Lowest level of a polyomino of 19 squares with free and repulsive walls

· · A · · · ·
· B C D E F G
H I J K L · ·
M N O P Q · ·
· · R S · · ·

In the union of these 19 unit squares, a particle has the energy ∫|∇ψ|² + ∮αψ², so that ∂ψ/∂n + αψ = 0 on the boundary. Here α = 0.5 along the top of B; and α = 0 (free, or Neumann) on every other wall. Bound the lowest eigenvalue λ, in the continuum. Also bound s = ∫ψ² over the wall with α = 0.5, for the normalized ground state.

Bounds are rounded outwards (lower ones down, upper ones up). Gaps and the bounds on s come from the printed numbers.

A constant ψ gives λ ≤ (0.5×1)/19 = 1/38. Along a straight run of squares, the energy per unit probability is at least the lowest level of an interval with the same length and end coefficients.

direction | runs | length | α at the ends | level ≥
along x | A | 1 | 0, 0 | 0
along x | BCDEFG | 6 | 0, 0 | 0
along x | HIJKL, MNOPQ | 5 | 0, 0 | 0
along x | RS | 2 | 0, 0 | 0
along y | ACJOR | 5 | 0, 0 | 0
along y | BIN | 3 | 0, 0.5 | 0.1085
along y | DKPS | 4 | 0, 0 | 0
along y | ELQ | 3 | 0, 0 | 0
along y | F, G | 1 | 0, 0 | 0
along y | HM | 2 | 0, 0 | 0

No square's two runs are cheaper than A's, so slicing gives only λ ≥ 0.

From above, try a piecewise bilinear ψ with these corner values:

 ·  · 15 15  ·  ·  ·  ·
 · 11 14 16 18 18 19 19
17 16 16 17 18 18 19 19
17 17 17 17 18 18  ·  ·
17 17 17 18 18 18  ·  ·
 ·  · 18 18 18  ·  ·  ·

Summed over A to S, ∫|∇ψ|² = (10 + 96 + 28 + 16 + 0 + 6 + 0 + 4 + 6 + 4 + 6 + 0 + 0 + 0 + 4 + 4 + 0 + 4 + 0)/6 = 94/3 and ∫ψ² = (8104 + 7356 + 8944 + 10720 + 11664 + 12324 + 12996 + 10102 + 9804 + 10102 + 11028 + 11664 + 10404 + 10404 + 10714 + 11344 + 11664 + 11344 + 11664)/36 = 101173/18. The integral of ψ² is 157 where α = 0.5. So λ ≤ 1977/101173 ≤ 0.01955.

Hersch's method gives each shared edge its own number p, and adds p∫ψ² over that edge to the energy on one side and −p∫ψ² on the other, which changes nothing in total. Each square then separates into intervals with these Robin coefficients at their ends (α at walls), and λ is at least the lowest square's level. The table gives each interval's two coefficients and its ground state, with rounded constants and coordinates measured within the square, and adds up the exact levels, each rounded down.

square | x ends: ground state | y ends: ground state | level ≥
A | (0, 0): 1 | (0.017, 0): cos(0.130(1−y)) | 0.0169
B | (0, −0.209): cosh(0.474x) | (−0.153, 0.5): cos(0.492y + 0.30) | −0.2245 + 0.2420 = 0.0175
C | (0.209, −0.078): cos(0.331x − 0.56) | (−0.074, −0.017): cosh(0.304(1−y) − 0.056) | 0.1098 − 0.0926 = 0.0172
D | (0.078, −0.044): cos(0.174x − 0.42) | (−0.013, 0): cosh(0.114(1−y)) | 0.0302 − 0.0131 = 0.0171
E | (0.044, −0.035): cos(0.0862x − 0.47) | (0.01, 0): cos(0.0998(1−y)) | 0.0074 + 0.0099 = 0.0173
F | (0.035, −0.017): cos(0.132x − 0.26) | (0, 0): 1 | 0.0173
G | (0.017, 0): cos(0.130(1−x)) | (0, 0): 1 | 0.0169
H | (0, 0.043): cos(0.206x) | (−0.025, 0): cosh(0.159(1−y)) | 0.0423 − 0.0253 = 0.0170
I | (−0.043, −0.043): cosh(0.294x − 0.15) | (−0.039, 0.153): cos(0.323y + 0.12) | −0.0867 + 0.1040 = 0.0173
J | (0.043, −0.055): cosh(0.120x + 0.37) | (−0.039, 0.074): cos(0.178y + 0.22) | −0.0145 + 0.0317 = 0.0172
K | (0.055, −0.03): cos(0.152x − 0.35) | (−0.019, 0.013): cosh(0.0791(1−y) + 0.17) | 0.0231 − 0.0063 = 0.0168
L | (0.03, 0): cos(0.172(1−x)) | (−0.002, −0.01): cosh(0.110y − 0.018) | 0.0297 − 0.0121 = 0.0176
M | (0, −0.008): cosh(0.0896x) | (0, 0.025): cos(0.157y) | −0.0081 + 0.0247 = 0.0166
N | (0.008, −0.029): cosh(0.146x + 0.055) | (0, 0.039): cos(0.196y) | −0.0214 + 0.0384 = 0.0170
O | (0.029, −0.022): cos(0.0797x − 0.35) | (−0.027, 0.039): cos(0.104y + 0.25) | 0.0063 + 0.0109 = 0.0172
P | (0.022, −0.015): cos(0.0816x − 0.26) | (−0.008, 0.019): cos(0.104y + 0.077) | 0.0066 + 0.0108 = 0.0174
Q | (0.015, 0): cos(0.122(1−x)) | (0, 0.002): cos(0.0447y) | 0.0149 + 0.0019 = 0.0168
R | (0, −0.009): cosh(0.0950x) | (0, 0.027): cos(0.164y) | −0.0091 + 0.0267 = 0.0176
S | (0.009, 0): cos(0.0947(1−x)) | (0, 0.008): cos(0.0893y) | 0.0089 + 0.0079 = 0.0168

Hence λ ≥ 0.0166, set by M. Subdividing tightens this. Each row below uses the optimal p on its grid for the lower bound, and Rayleigh–Ritz with piecewise biquadratic functions for the upper one. Graded parts grow as 1:3:5:… from both ends.

parts per side | numbers p | functions | lower | upper | gap/upper | time
1 | 26 | 101 | 0.0172 | 0.0183 | 6.0% | 7 ms
2 equal | 128 | 353 | 0.01773 | 0.01817 | 2.4% | 10 ms
4 graded | 560 | 1313 | 0.01798 | 0.01811 | 0.72% | 0.1 s
8 graded | 2336 | 5057 | 0.018061 | 0.018095 | 0.19% | 0.2 s
16 graded | 9536 | 19841 | 0.0180838 | 0.0180924 | 0.048% | 0.7 s

If α = 0.5 is changed to β, the old ground state shows that the new level is at most 0.0180924 + (β − 0.5)s.

β | lower | upper | hence
0.25 | 0.010722 | 0.010728 | s ≤ 0.0295
0.45 | 0.016798 | 0.016811 | s ≤ 0.0259
0.55 | 0.019279 | 0.019297 | s ≥ 0.0237
0.75 | 0.023430 | 0.023457 | s ≥ 0.0213

The best biquadratic trial state has s = 0.0248.